Ground state of 18 particles with the Riesz repulsion 1/r² in a 3D quartic trap

18 identical classical particles move in 3 dimensions, each with the energy U = ρ⁴/4 at distance ρ from the centre. Each of the 153 pairs adds v = 1/r², with r the straight-line distance. Enclose the lowest energy E₀ over all configurations.

Bounds are rounded outwards (lower ones down, upper ones up). Gaps come from the printed bounds, and shares of the gap are rounded so that they add up.

The tangent in r² at r = 2.06 gives v ≥ 0.47129 − 0.055531r² (rounded outwards). As Σ_pairs r² ≤ 18 Σρ², each particle is left with U − 0.999558ρ² ≥ −0.99912, and E₀ ≥ 54.1.

The best of 600 numerical descents (point group D4d), with its particles grouped by ρ, and with distances and energies from the unrounded positions:
particles | ρ | nearest r | ΣU | Σv within
18 | 1.5 to 1.51 | 1.22 to 1.26 | 23.0467 | 46.0934
The total, verified and rounded up, gives E₀ ≤ 69.15.

Let K(x, x′) = Σ_m K_m(ρ, ρ′) P_m(cos γ), with Legendre polynomials of the angle γ at the centre. If each K_m is a positive semidefinite form in a few functions of ρ, then Σ_ij K, with i = j included, is a sum of squares. Subtracting it and sharing the one-body terms among the pairs gives E₀ ≥ 153 min [v − 2K(x, x′) + W(x) + W(x′)] with W = [U − K(x, x)]/17. With functions adapted to the trial configuration above, a semidefinite program picks K at sampled positions, and the minimum is then bounded rigorously on small cells, and far out by the growth of U. Its dual, the relaxed optimum, is a pair distribution that no configuration need have. The table gives its (uncertified) particle count and mean ρ. Gaps are relative to 18a|v′(a)| = 24.2, with a = 1.22 the median nearest distance.
functions for m = 0, 1, … | relaxed optimum | lower bound | gap | seconds
3 1 1 | 18 at 1.44 | 60.33 | 36% | 3.9
4 2 1 1 1 | 18 at 1.47 | 67.45 | 7.0% | 4.2
4 3 2 2 1 1 1 | 18 at 1.5 | 68.84 | 1.3% | 5.1
5 4 3 3 2 2 1 1 1 | 18 at 1.5 | 68.93 | 0.91% | 7.7
6 4 4 3 3 2 2 2 1 1 1 0 1 | 18 at 1.5 | 68.96 | 0.79% | 8.9

A harmonic costs nothing on a thin shell where its own sum vanishes. On the trial's largest row, the unrounded angles give Σ_ij P_m(cos γ) = 0, 0.003, 0, 0.2, 0.08, 1.03, 62.67, 39.89, 10.37, 10.96, 1.01, 10.57 for m = 1 to 12. Of the best kernel's gap of 0.19 (with shares from unrounded values), 26% is the trial's Σ_ij K, led by m = 4 (8%), m = 9 (6%), m = 6 (5%) and m = 10 (5%). Passing from sampled positions to whole cells loses 5%, and the rest is pairs above the minimum.

In all, 68.96 ≤ E₀ ≤ 69.15, a gap of 0.79% against the tangent's 62%.